Weighted clusters for the spin-1/2 XXZ model on the square-octagon lattice, J = (0.5, 1), Δ = −0.5

Spins 1/2 sit on the infinite square-octagon lattice (4.8²). Its 2D cell has four sites (A1 to A4), and A4(0,−1) is A4 shifted by (0,−1) cells. Each cell's six bonds form two symmetry classes:
class 1, J₁ = 0.5: A1–A2, A1–A3, A2–A4, A3–A4 (making squares)
class 2, J₂ = 1: A1–A4(0,−1), A2–A3(1,0) (making dimers)
H = Σ J (SˣᵢSˣⱼ + SʸᵢSʸⱼ + Δ SᶻᵢSᶻⱼ) counts each bond once, with Δ = −0.5 and ħ = 1. Bound the ground-state energy per site, e.

Bounds are rounded outwards (lower ones down, upper ones up), and a tiny safety margin can shift even round values. Unless stated otherwise, gaps and percentages come from the printed numbers.

Let t₁, t₂ be the means of ⟨SˣSˣ + SʸSʸ⟩ over each class and z₁, z₂ those of ⟨SᶻSᶻ⟩ over each class. Then e = 0.5 t₁ + 0.5 t₂ − 0.25 z₁ − 0.25 z₂. One bond splits by its total Sᶻ, with levels −0.1875, 0.3125, −0.0625 in class 1; −0.375, 0.625, −0.125 in class 2. Term by term, e ≥ −0.1875 − (1/2) × 0.375 = −0.3750.

Any state bounds e from above. These repeat a unit along the given cell vectors, perhaps with commuting or disjoint gates on top, so that interval arithmetic can evaluate them on the infinite lattice.
optimized unit | repeated by | e ≤
eight unentangled spins | (1,1) (1,−1) | −0.25 + 10⁻⁶
eight spins with 12 commuting gates exp(−iθSᶻSᶻ), one a bond, in local axes | (1,1) (1,−1) | −0.2601
one 16-site cluster | (2,−2) (1,1) | −0.2609
one 16-site cluster joined by two 4-site gates | (2,−2) (1,1) | −0.2620

For Anderson's cluster bound, spread one cell's total couplings, 2 for t₁, 2 for t₂, −1 for z₁ and −1 for z₂, over the matching terms in a cluster, to make an operator W. Averaged over its symmetry copies, ⟨W⟩ = 4e in the ground state, so e ≥ λ/4 for its lowest eigenvalue λ. The weights can be tuned, and other terms added with weights that cancel over equivalent places, since neither changes that average. These are six of 44 clusters tried with tuned weights, each the best trade-off of bound and simplicity in its size range, except III, picked as a weaker contrast:
I, a class-2 bond with three of its four neighbours: A1, A4(0,−1), A2(0,−1), A2, A3(0,−1)
II, A1 with its three neighbours and three further sites: A1, A4(0,−1), A2, A3, A4, A2(−1,0), A3(1,0)
III, an octagon: A1, A2, A3(1,0), A1(1,0), A4(1,−1), A3(1,−1), A2(0,−1), A4(0,−1)
IV, A1 with its three neighbours and five further sites: A1, A4(0,−1), A2, A3, A4, A2(−1,0), A3(1,0), A2(0,−1), A3(0,−1)
V, a class-2 bond with its four neighbours and six further sites: A1, A4(0,−1), A2, A3, A2(0,−1), A3(0,−1), A4, A1(0,−1), A2(−1,0), A3(1,0), A2(−1,−1), A3(1,−1)
VI, a class-2 bond with its four neighbours and eight further sites: A1, A4(0,−1), A2, A3, A2(0,−1), A3(0,−1), A4, A1(0,−1), A1(0,1), A4(0,−2), A2(−1,0), A3(1,0), A2(−1,−1), A3(1,−1)

The table has certified lower bounds on e, with the number of free weights in brackets. The gap is from a row's best bound to the best trial state's energy, relative to that energy's magnitude, 0.2620.
cluster | sites | bonds by class | equal weights | tuned weights | added pair terms | added four-site terms | gap | seconds
I | 5 | 3+1 | −0.2829 | −0.2827 (4) | −0.2822 (8) | −0.2822 (15) | 7.7% | 0.1
II | 7 | 4+3 | −0.2769 | −0.2753 (4) | −0.2751 (12) | −0.2751 (89) | 5.0% | 0.3
III | 8 | 4+4 | −0.2799 | none free | none free | none free | 6.8% | 0.2
IV | 9 | 6+3 | −0.2771 | −0.2726 (6) | −0.2714 (18) | not run | 3.6% | 0.4
V | 12 | 8+5 | −0.2756 | −0.2701 (4) | −0.2694 (14) | not run | 2.8% | 1
VI | 14 | 8+7 | −0.2717 | −0.2691 (6) | −0.2683 (24) | not run | 2.4% | 6
On VI, tuned weights close 27% of the gap from −0.2717 and added pair terms 8.2%. The 7 sites of II beat the 8 of III by 0.0048.

Number the sites of V from 1 to 12. Each row's terms share its weight evenly.
for | terms | equal weight | mean in a ground state of that W | tuned weight
t₁ | 1–3, 1–4, 2–5, 2–6 | 1 | −0.259 | 1.94
t₁ | 3–7, 4–7, 5–8, 6–8 | 1 | −0.283 | 0.06
t₂ | 1–2 | 0.4 | −0.300 | 1.23
t₂ | 3–10, 4–9, 5–12, 6–11 | 1.6 | −0.362 | 0.77
z₁ | 1–3, 1–4, 2–5, 2–6 | −0.5 | −0.030 | −1.17
z₁ | 3–7, 4–7, 5–8, 6–8 | −0.5 | −0.045 | 0.17
z₂ | 1–2 | −0.2 | −0.060 | −0.69
z₂ | 3–10, 4–9, 5–12, 6–11 | −0.8 | −0.113 | −0.31
Equal weights let t₂ be −0.362 on 3–10 but −0.300 on the equivalent 1–2. Tuning gives these two terms the weights 0.19 and 1.2, and both means become −0.328 in a mixture of the tuned W's lowest states. For total Sᶻ = 0, 1, 2, 3, 4, W's lowest levels are −1.0802, −1.0748, −1.0509, −0.9978, −0.9092, and no other sector goes below the least of them. With these rounded weights, interval Cholesky factorization proves W ≥ −1.0802, so e ≥ −0.2701.

That optimum still tells apart operators that the lattice makes equivalent. Added terms equalize the sets (a), (b) and (c) in turn, each the best of up to four tried, using five of the ten further free weights.
set | added terms | mean just before its turn | weight
(a) | SˣSˣ + SʸSʸ on 1–8, 2–7 | −0.234 | 0.06
(a) | SˣSˣ + SʸSʸ on 3–9, 4–10, 5–11, 6–12 | −0.251 | −0.06
(b) | SˣSˣ + SʸSʸ on 1–5, 1–6, 2–3, 2–4 | 0.254 | −0.41
(b) | SˣSˣ + SʸSʸ on 1–9, 1–10, 2–11, 2–12 | 0.251 | −0.13
(b) | SˣSˣ + SʸSʸ on 7–9, 7–10, 8–11, 8–12 | 0.263 | 0.54
(c) | Sᶻ₁Sᶻ₅, Sᶻ₁Sᶻ₆, Sᶻ₂Sᶻ₃, Sᶻ₂Sᶻ₄ | −0.017 | −0.17
(c) | Sᶻ₁Sᶻ₉, Sᶻ₁Sᶻ₁₀, Sᶻ₂Sᶻ₁₁, Sᶻ₂Sᶻ₁₂ | −0.017 | −0.13
(c) | Sᶻ₈Sᶻ₁₁, Sᶻ₈Sᶻ₁₂, Sᶻ₇Sᶻ₉, Sᶻ₇Sᶻ₁₀ | −0.010 | 0.3
The eight earlier weights are now 1.35, 0.65, 0.38, 1.62, −0.64, −0.36, 0.19, −1.19. With this rounding, W ≥ −1.0778, so e ≥ −0.2695, a gain of 0.0006. With unrounded weights, the three steps bring 43%, 16% and 41% of the gain. The table's −0.2694 comes from a separate certificate, with all 14 free weights tuned to seven decimals.

The best lower bound is the table's entry for VI with added pair terms, whose certificate isn't printed. So −0.2683 ≤ e ≤ −0.2620, which is 0.0120 to 0.0183 below the unentangled state's −0.25. Quantum Monte Carlo on 1024 sites at temperature 1/40 gives an uncertified −0.2635 ± 0.0001, 76% of the way from the lower bound to the upper.
uncertified mean | optimum of cluster VI | best trial state | difference × coefficient in e
t₁ | −0.2639 | −0.2564 | 0.0038
t₂ | −0.3255 | −0.3121 | 0.0067
z₁ | −0.0288 | −0.0232 | −0.0014
z₂ | −0.0771 | −0.0656 | −0.0029
The last column adds up to 0.0062, which differs from cluster VI's gap of 0.0063 owing to rounding.

Retuning cluster V, without added terms, at other values of Δ gives these bounds, beside its uncertified means:
Δ | e ≥ | t₁ | t₂ | z₁ | z₂
−1.1 | −0.2751 | 0.00 | 0.00 | 0.25 | 0.25
−0.9 | −0.2527 | −0.28 | −0.28 | −0.03 | −0.03
−0.7 | −0.2601 | −0.27 | −0.31 | −0.03 | −0.06
−0.3 | −0.2825 | −0.26 | −0.35 | −0.04 | −0.10
−0.1 | −0.2973 | −0.24 | −0.37 | −0.04 | −0.12
0.3 | −0.3337 | −0.21 | −0.40 | −0.04 | −0.16
Used as a trial state at another Δ, the original ground state has energy e + (0.5 z₁ + 0.5 z₂)(Δ + 0.5), which can't be below that row's bound. Since e ≤ −0.2620, Δ = −0.1 gives 0.5 z₁ + 0.5 z₂ ≥ (−0.2973 + 0.2620)/0.4 ≥ −0.089 and Δ = −0.9 gives 0.5 z₁ + 0.5 z₂ ≤ (−0.2527 + 0.2620)/(−0.4) ≤ −0.023.